Local-energy lower bounds in the Pᵉ sector of (K⁻, π⁻, ⁷Li)

Particle 1 is a kaon of mass 3.537, 2 is a pion of mass 1, and 3 is a ⁷Li nucleus of mass 46.81, idealized as nonrelativistic point charges in continuous space. With ħ, e and the pion's mass set to 1,
H = p₁²/7.074 + p₂²/2 + p₃²/93.62 − 3/r₁ − 3/r₂ + 1/r₁₂,
where r₁ and r₂ are measured from particle 3 and p₃ = −p₁ − p₂.
The Pᵉ sector has L = 1 and even parity. It has no s orbitals, so its continuum starts at E∞ = −3.69958172…, the 2p energy of (K⁻, ⁷Li), whose reduced mass is about 3.289. Bound the bottom E₁ of its spectrum from below without knowing any higher level, with gaps relative to the binding energy B = E∞ − E₁.

Bounds and the final range are rounded outwards (lower ends down, upper ends up). Gaps come from the printed numbers.

Barta's inequality. Every function of the sector with L_z = 1 is A times a function of r₁, r₂, r₁₂, with wⱼ = xⱼ + iyⱼ and A = w₁z₂ − z₁w₂. Take φ = N exp(−S) with N = A, which needn't be normalizable. Writing ψ = φf gives ⟨H⟩ = ∫ |φ|² Σᵢ|∇ᵢf|²/(2mᵢ) + ⟨Hφ/φ⟩, so E₁ is at least the infimum of the local energy Hφ/φ = V + Σᵢ(ΔᵢS − |∇ᵢS|² + 2∇ᵢS·∇ᵢN/N)/(2mᵢ), as the kinetic energy annihilates N. The poles of the potential V cancel if S's slope in each distance is exactly that pair's reduced mass times its attraction, divided by 1 plus the order of N's zero where that pair meets, here 3.2885171 × 3/2, (4681/4781) × 3/2 and −(3537/4537) × 1/2. That gives S₀ ≈ 4.93278r₁ + 1.46863r₂ − 0.389795r₁₂ and, with θᵢ the angle at particle i,
Hφ/φ ≈ −4.8985 + 0.5436 cos θ₁ + 0.5725 cos θ₂ − 0.1548 cos θ₃.
This is least on a straight line, since a stationary triangle would need all three cosines' coefficients to share a strict sign. With particle 1, 2 or 3 in the middle it is −5.0244, −5.0822 or −3.6276, so E₁ ≥ −5.083. Dropping the repulsion and p₃² gives −5.105, which is worse. From above, 140 Hylleraas terms give E₁ ≤ −4.20896, which sets the scale B ≈ 0.5094.

Cubic corrections. Take S = S₀ + P/(ℓ² + r₁² + r₂²) with ℓ = 1, where the cubic P leaves those slopes unchanged wherever two particles meet. Hφ/φ is concave in P, so the best P solves a convex problem. Its terms were dropped one at a time, always the one least missed on a sample of triangles. The table admits them in the reverse order, and gives the best bound so far:
term added | E₁ ≥ | gap/B
r₁³ | −5.083 | 1.7
r₂² | −5.051 | 1.7
r₂(r₁² − r₁₂²) | −4.754 | 1.1
r₂³ | −4.598 | 0.76
[r₁r₂(r₁ + r₂ − r₁₂) + r₁₂(r₁² + r₂²)/2] | −4.504 | 0.58
r₁(r₂² − r₁₂²) | −4.486 | 0.54
r₁₂³ | −4.358 | 0.29
r₁² | −4.2967 | 0.17
r₁₂² | −4.2967 | 0.17
r₁₂(r₁² − r₂²) | −4.2955 | 0.17
With all the terms, ℓ = 0.5 gives −4.3057, ℓ = 4 gives −4.369 and ℓ = 9 gives −4.489.

Certificates. Clearing denominators turns Hφ/φ − E into a polynomial of degree 11, and its Bernstein coefficients are checked to be nonnegative on boxes of size and shape that cover all triangles, however large. With P's coefficients rounded, which can cost a little,
P = 0.33r₂² − 0.71r₁³ − 0.28r₂(r₁² − r₁₂²) proves E₁ ≥ −4.756;
P = 0.34r₂² − 0.53r₁³ − 0.32r₂³ − 0.27r₂(r₁² − r₁₂²) + 0.097[r₁r₂(r₁ + r₂ − r₁₂) + r₁₂(r₁² + r₂²)/2] proves E₁ ≥ −4.509;
P = 0.564r₁² + 0.296r₂² − 0.845r₁³ − 0.404r₂³ − 0.148r₁₂³ − 0.217r₁(r₂² − r₁₂²) − 0.383r₂(r₁² − r₁₂²) + 0.297[r₁r₂(r₁ + r₂ − r₁₂) + r₁₂(r₁² + r₂²)/2] proves E₁ ≥ −4.2997. On a few triangles, the local energy of S₀ compares as follows with that for the last P, whose three parts use the unrounded slopes:
r₁, r₂, r₁₂ | Hφ/φ for S₀ | S's three slopes | V | terms linear in S | quadratic term | Hφ/φ
0.3, 0.6, 0.3 | −5.024 | 4.98, 1.43, −0.286 | −11.667 | 12.465 | −5.007 | −4.209
0.3, 0.6, 0.6 | −4.300 | 4.99, 1.48, −0.247 | −13.333 | 13.998 | −4.575 | −3.910
0.3, 0.6, 0.9 | −3.628 | 5.02, 1.59, −0.263 | −13.888889 | 14.762242 | −4.197687 | −3.324334
0.3, 1.5, 1.2 | −5.024 | 4.95, 1.15, −0.0576 | −11.1667 | 11.4376 | −4.5345 | −4.2636
0.6, 0.3, 0.3 | −5.082 | 4.76, 1.50, −0.307 | −11.667 | 12.317 | −4.856 | −4.206
0.6, 0.9, 1.2 | −3.985 | 4.80, 1.43, −0.153 | −7.500 | 7.545 | −4.189 | −4.144
1.2, 1.5, 0.3 | −5.024 | 4.55, 1.29, −0.289 | −1.167 | 1.595 | −4.178 | −3.750
1.5, 0.6, 1.2 | −4.675 | 4.18, 1.58, −0.164 | −6.1667 | 6.6661 | −3.9486 | −3.4492

What holds the cubic bound down at ℓ = 1. The dual optimum (uncertified) is a distribution over the triangles where Hφ/φ is least. Each row merges nearby triangles and shows the heaviest:
weight | r₁, r₂, r₁₂
71% | 0.58, 1.67, 1.90
13% | 0.11, 1.30, 1.19 (flat)
13% | infinitely large, as 1.00 : 0.77 : 0.23 (flat)
3% | 0.598, 0.087, 0.511 (flat)
< 1% | all others

Higher degrees. Take S = S₀ + P/(ℓ² + r₁² + r₂²)ⁿ, with P of degree 2n + 1 and ℓ from a coarse scan:
n | coefficients | ℓ | E₁ ≥ | gap/B | seconds
1 | 10 | 1 | −4.2955 | 0.17 | 3
2 | 40 | 1 | −4.21591 | 0.014 | 20
3 | 98 | 2 | −4.21114 | 0.0043 | 100
So −4.21114 ≤ E₁ ≤ −4.20896. The binding energy lies between 0.50937 and 0.51156.